A ground-state bootstrap for a spin-½ chain with XIZ, ZIX, XZ, ZX and X terms

Each site n ∈ ℤ has a spin ½, with Pauli matrices Xₙ, Yₙ, Zₙ, and

H = Σₙ [XₙZₙ₊₂ + ZₙXₙ₊₂ + 0.25 (XₙZₙ₊₁ + ZₙXₙ₊₁) − Xₙ].

Without a trial state, bound ⟨XₙZₙ₊₁⟩ and the energy per site, e, in every translation-invariant ground state.

Bounds are rounded outwards (lower ones down, upper ones up). Widths and percentages come from the printed bounds.

A ground state is stationary and no local operator A can lower its energy, so ⟨[H, A]⟩ = 0 and ⟨A†[H, A]⟩ ≥ 0. Here

[H, Xₙ] = 2i(0.25Xₙ₋₁Yₙ + 0.25YₙXₙ₊₁ + Xₙ₋₂Yₙ + YₙXₙ₊₂),
[H, Yₙ] = 2i(−Zₙ − 0.25Xₙ₋₁Xₙ + 0.25Zₙ₋₁Zₙ − 0.25XₙXₙ₊₁ + 0.25ZₙZₙ₊₁ − Xₙ₋₂Xₙ + Zₙ₋₂Zₙ − XₙXₙ₊₂ + ZₙZₙ₊₂),
[H, Zₙ] = 2i(Yₙ − 0.25Zₙ₋₁Yₙ − 0.25YₙZₙ₊₁ − Zₙ₋₂Yₙ − YₙZₙ₊₂).

A semidefinite program over locally translation-invariant density matrices on four spins gives only ⟨XₙZₙ₊₁⟩ ≥ −0.708. Each line adds one equation, or the real part of one inequality, rescaled and with its strings translated to the origin. It was picked for its gain and brevity, from up to 12 violated ones tried at that step. Its value at the previous optimum and the program's new bound follow.
- A = X₁Y₂: ⟨X₁ + 4X₁Z₂ + 5X₁X₂X₃ − X₁Y₂Y₃ − X₁Z₂Z₃ − 4Y₁Y₂X₃ − 4Z₁X₂Z₃ + 4X₁X₂X₄ − 4X₁Z₂Z₄ − 4X₁Y₃Y₄⟩ = 0 (was −2.83), and now ⟨XₙZₙ₊₁⟩ ≥ −0.698.
- A = X₁X₂ + Y₁Y₂ + Z₁Z₂: ⟨3X₁Z₂ + 3Z₁X₂ − 7X₁Z₃ − 7Z₁X₃ + 4X₁Z₄ + 4Z₁X₄⟩ ≥ 0 (was −9.79), and now ⟨XₙZₙ₊₁⟩ ≥ −0.687.
- A = Y₁Z₂: ⟨Z₁ + 4Y₁Y₂ − 4Z₁Z₂ − X₁X₂Z₃ − 4X₁Z₂X₃ − Y₁Y₂Z₃ − 4Z₁Y₂Y₃ + 5Z₁Z₂Z₃ − 4Y₁Y₂Z₄ − 4X₁X₃Z₄ + 4Z₁Z₃Z₄⟩ = 0 (was −2.00), and now ⟨XₙZₙ₊₁⟩ ≥ −0.678.
- A = Y₁ + 2iZ₁: ⟨10X₁ + 20Z₁ − 3X₁Z₂ − 3Z₁X₂ − 12X₁Z₃ − 12Z₁X₃⟩ ≥ 8 (was 4.33), and now ⟨XₙZₙ₊₁⟩ ≥ −0.671.

Starting afresh from ⟨XₙZₙ₊₁⟩ ≤ 0.708:
- A = X₁Y₂ + iX₁Z₂: ⟨8X₁ + 18Z₁ − 5X₁Z₂ − Z₁X₂ − 20X₁Z₃ − 20Z₁X₃ + 2X₁Z₂X₃ + 8Z₁X₂X₃ + 8X₁Z₃X₄⟩ ≥ 8 (was −3.54), and now ⟨XₙZₙ₊₁⟩ ≤ 0.693.
- A = Z₁ + iX₁Y₂ + iY₁X₂: ⟨20X₁ − 21X₁Z₂ − 11Z₁X₂ − 30X₁Z₃ − 32Z₁X₃ − 8X₁Z₄ − 16Z₁X₄⟩ ≥ 0 (was −27.07), and now ⟨XₙZₙ₊₁⟩ ≤ 0.675.
- A = Y₁ + iZ₁: ⟨8X₁ + 20Z₁ − 3X₁Z₂ − 3Z₁X₂ − 12X₁Z₃ − 12Z₁X₃⟩ ≥ 8 (was 4.61), and now ⟨XₙZₙ₊₁⟩ ≤ 0.656.
- A = X₁Y₂: ⟨X₁ + 4X₁Z₂ + 5X₁X₂X₃ − X₁Y₂Y₃ − X₁Z₂Z₃ − 4Y₁Y₂X₃ − 4Z₁X₂Z₃ + 4X₁X₂X₄ − 4X₁Z₂Z₄ − 4X₁Y₃Y₄⟩ = 0 (was 1.05), and now ⟨XₙZₙ₊₁⟩ ≤ 0.652.

Starting afresh from e ≤ 2.357:
- A = 3Y₁Y₂ − Z₁Z₂: ⟨64X₁ − 22X₁Z₂ − 22Z₁X₂ − 79X₁Z₃ − 79Z₁X₃ − 12X₁Z₄ − 12Z₁X₄⟩ ≥ 0 (was −186.21), and now e ≤ 0.354.
- A = Z₂ − 2iX₁Y₂ + 2iY₁X₂: ⟨20X₁ + 19X₁Z₂ + 31Z₁X₂ − 88X₁Z₃ − 92Z₁X₃ + 48X₁Z₄ + 32Z₁X₄⟩ ≥ 0 (was −95.28), and now e ≤ 0.272.
- A = X₁ + 2iY₁: ⟨56X₁ − 9X₁Z₂ − 9Z₁X₂ − 36X₁Z₃ − 36Z₁X₃⟩ ≥ 0 (was −28.68), and now e ≤ 0.072.

The state may be averaged over complex conjugation and over the Pauli strings that commute with H, which settles many equations. With the remaining ones that fit the window (for single strings A within it), and the inequalities of all A on k adjacent spins, the bounds are as follows. Widths are those of e, relative to the estimate |e| ≈ 2.11126 from the trial state below.

spins | k | equations | ⟨XₙZₙ₊₁⟩ | e | width / |e| | time
3 | 1 | 1 | −0.689 to 0.654 | −2.358 to 0.001 | 112% | 0.07 s
4 | 2 | 5 | −0.612 to 0.599 | −2.357 to −0.071 | 108% | 0.2 s
5 | 3 | 22 | −0.479 to −0.012 | −2.1330 to −0.766 | 65% | 2 s
6 | 3 | 94 | −0.469 to −0.082 | −2.123 to −0.808 | 62% | 32 s

A matrix-product state of bond dimension 32 has ⟨XₙZₙ₊₁⟩ = −0.4530 and proves e ≤ −2.11126. On five spins:

conditions | ⟨XₙZₙ₊₁⟩
equations only | −0.616 to 0.616
equations, k = 1 | −0.591 to 0.560
equations, k = 2 | −0.549 to 0.527
equations, k = 3 | −0.479 to −0.012
e ≤ −2.11126 only | −0.498 to −0.368
equations, k = 3, e ≤ −2.11126 | −0.467 to −0.414

The interval from commutators, of width 0.467, is 3.6 times wider than the one from the trial energy, of width 0.130. On five spins positivity alone gives e ≥ −2.1331, and commutators raise that to −2.1330, closing about 0.5% of its gap to −2.11126. Without a trial state, the best bounds are −0.469 ≤ ⟨XₙZₙ₊₁⟩ ≤ −0.082 and −2.123 ≤ e ≤ −0.808. They come from the first table's row for six spins. The programs' certificates are not printed.